Five protons in the 0h11/2 shell with a Gaussian force: bounds on the lowest I = 11/2 level

Five protons occupy one j = 11/2 orbit, a finite basis of 12 states, as in the simplest model of ¹⁵¹Tm on a ¹⁴⁶Gd core. In MeV,
H = −2 n₀ − 1.82 n₂ − 1.52 n₄ − 1.26 n₆ − 1.16 n₈ − 1.34 n₁₀,
where n_J counts the pairs of angular momentum J = 0, 2, …, 10. The pair energies come, scaled and rounded, from an attraction ∝ exp(−r²/μ²) that is the same in all partial waves, with μ = 2 in units of the oscillator length. Bound E, the lowest of the five levels with total spin I = 11/2.

Bounds are rounded outwards (lower ones down, upper ones up), and the certificate's collected terms down. Gaps and percentages come from the printed numbers.

⟨H⟩ depends only on the mean n_J ≥ 0, so minimizing it under any conditions that every state obeys bounds E from below. There are 5·4/2 = 10 pairs, so E ≥ 10·(−2) = −20. Written as a sum over pairs, I² fixes X = 6 n₂ + 20 n₄ + 42 n₆ + 72 n₈ + 110 n₁₀ at I(I + 1) + 5·3·j(j + 1) = 143/4 + 2145/4 = 572. These sum rules give −16.568, at n₀ = 24/5 and n₁₀ = 26/5.

The square of the rank-k multipole operator (k = 2, …, 11) can't be negative. Recoupled into pairs, it is G_k = 5 + 2 Σ R_k(J) n_J ≥ 0, with R_k(J) = −12{11/2 11/2 J; 11/2 11/2 k} (a 6j symbol). With v particles unpaired (the seniority), the quasi-spin Casimir gives n₀ = (5 − v)(9 − v)/24. The levels divide into 1 with v = 1, 1 with v = 3 and 3 with v = 5, so n₀ ≤ 4/3.

Of these 11 inequalities the minimum violates six. Each step imposes the violated one that raises the bound most. Only the closest runners-up are named, and bounds come from the unrounded minima.
1. G₃ = 5 − (6006 n₀ + 3198 n₂ − 1058 n₄ − 2730 n₆ + 294 n₈ + 2574 n₁₀)/3003 is −9.06 there. Imposing G₃ ≥ 0 gives E ≥ −15.054, at n₂ ≈ 2.20, n₄ ≈ 3.33 and n₁₀ ≈ 4.47. In its place, G₁₁ (which was −4.6) would give −15.446, G₅ (which was −8.1) would give −15.971 and n₀ ≤ 4/3 would give −16.040.
2. G₄ = 5 + (6006 n₀ + 1614 n₂ − 2593 n₄ − 525 n₆ + 2373 n₈ − 2871 n₁₀)/3003 is −0.97 there. Imposing G₄ ≥ 0 gives E ≥ −15.039, at n₀ ≈ 1.3833, n₄ ≈ 4.0859, n₆ ≈ 0.11924 and n₁₀ ≈ 4.4116.
3. G₇ = 5 − (461890 n₀ − 204782 n₂ + 127585 n₄ − 114855 n₆ + 182055 n₈ + 27775 n₁₀)/230945 is −0.495 there. Imposing G₇ ≥ 0 gives E ≥ −15.037, at n₀ ≈ 1.27, n₂ ≈ 0.203, n₄ ≈ 3.95, n₆ ≈ 0.163 and n₁₀ ≈ 4.41. In its place, n₀ ≤ 4/3 would give −15.038.
Now all 11 hold. For a certificate, subtract the conditions with rounded multipliers, collect terms, and give all 10 pairs the lowest coefficient:
H ≥ H − 0.2116 G₃ − 0.04289 G₄ − 0.005445 G₇ − 0.004861 (X − 572)
≥ 1.48081 − 1.65169 n₀ − 1.65171 n₂ − 1.65173 n₄ − 1.65174 n₆ − 1.51888 n₈ − 1.65168 n₁₀
≥ 1.48081 − 10·1.65174 ≥ −15.037.
Leaving out one group at a time, the linear program falls to −16.040 without the odd-rank G_k and to −15.054 without the even-rank G_k, and can spare seniority.

Trial states in this sector bound E from above. The one of seniority 1, with n_J ≈ 1.33, 0.67, 1.20, 1.73, 2.27, 2.80, gives E ≤ −14.269. One of greatest G₂, with n_J ≈ 0.99, 0.56, 2.37, 1.40, 1.36, 3.32, gives E ≤ −14.397. The best I = 11/2 vector in 35 determinants (7 ms), with n_J ≈ 1.10, 0.54, 2.17, 1.47, 1.43, 3.28, gives E ≤ −14.404. The best vector's excess of 0.633 MeV over −15.037 comes from the certificate's terms (multiplier times value in the unrounded state), led by 0.2116·1.37 for G₃ (46%), 0.13286·1.43 for n₈ (30%) and 0.04289·3.37 for G₄ (23%).

For O of the form a†a†a† (T1) or a†a†a (T2), the three-body terms of O†O + OO† ≥ 0 cancel, which leaves 28 matrix conditions on the n_J, of size ≤ 6. Step 3 violates 16, above all T2 at rank 5/2. That one implies 67 n₀ + 48 n₂ + 17 n₄ + 32 n₆ + 172 n₈ − 96 n₁₀ ≥ 0, where step 3 has −256, and this cut alone gives −14.796. With all 28, a minimum (uncertified) has n_J ≈ 1.33, 0.47, 2.26, 1.22, 1.22, 3.50.
conditions | E ≥ | gap | time
sum rules | −16.568 | 236% | <1 ms
linear program | −15.037 | 69% | 1 ms
+ T1 | −14.796 | 43% | 10 ms
+ T2 | −14.597 | 21% | 40 ms
Gaps to the upper bound are shares of the 0.916 MeV of binding below −13.488, the mean energy of all states. So −14.597 ≤ E ≤ −14.404 MeV, with the lower bound from the T2 row, whose own certificate isn't printed.

Nearby spins have these numbers of levels, two lower bounds and upper bound.
I | levels | linear program | + T1, T2 | E ≤
3/2 | 2 | −15.175 | −14.717 | −14.029
5/2 | 3 | −15.150 | −14.696 | −14.210
7/2 | 4 | −15.116 | −14.666 | −14.515
9/2 | 4 | −15.072 | −14.628 | −14.504
11/2 | 5 | −15.037 | −14.597 | −14.404
13/2 | 4 | −14.954 | −14.507 | −14.234
15/2 | 5 | −14.880 | −14.422 | −14.230
17/2 | 4 | −14.797 | −14.326 | −13.962
The ground state lies at or below −14.515. Run on all 17 possible spins, listed or not, the linear program leaves I ≤ 21/2 for it, the least bound among the rest being −14.488 at I = 23/2. Adding T1 and T2 leaves I ≤ 11/2, the least bound among the rest being −14.507 at I = 13/2.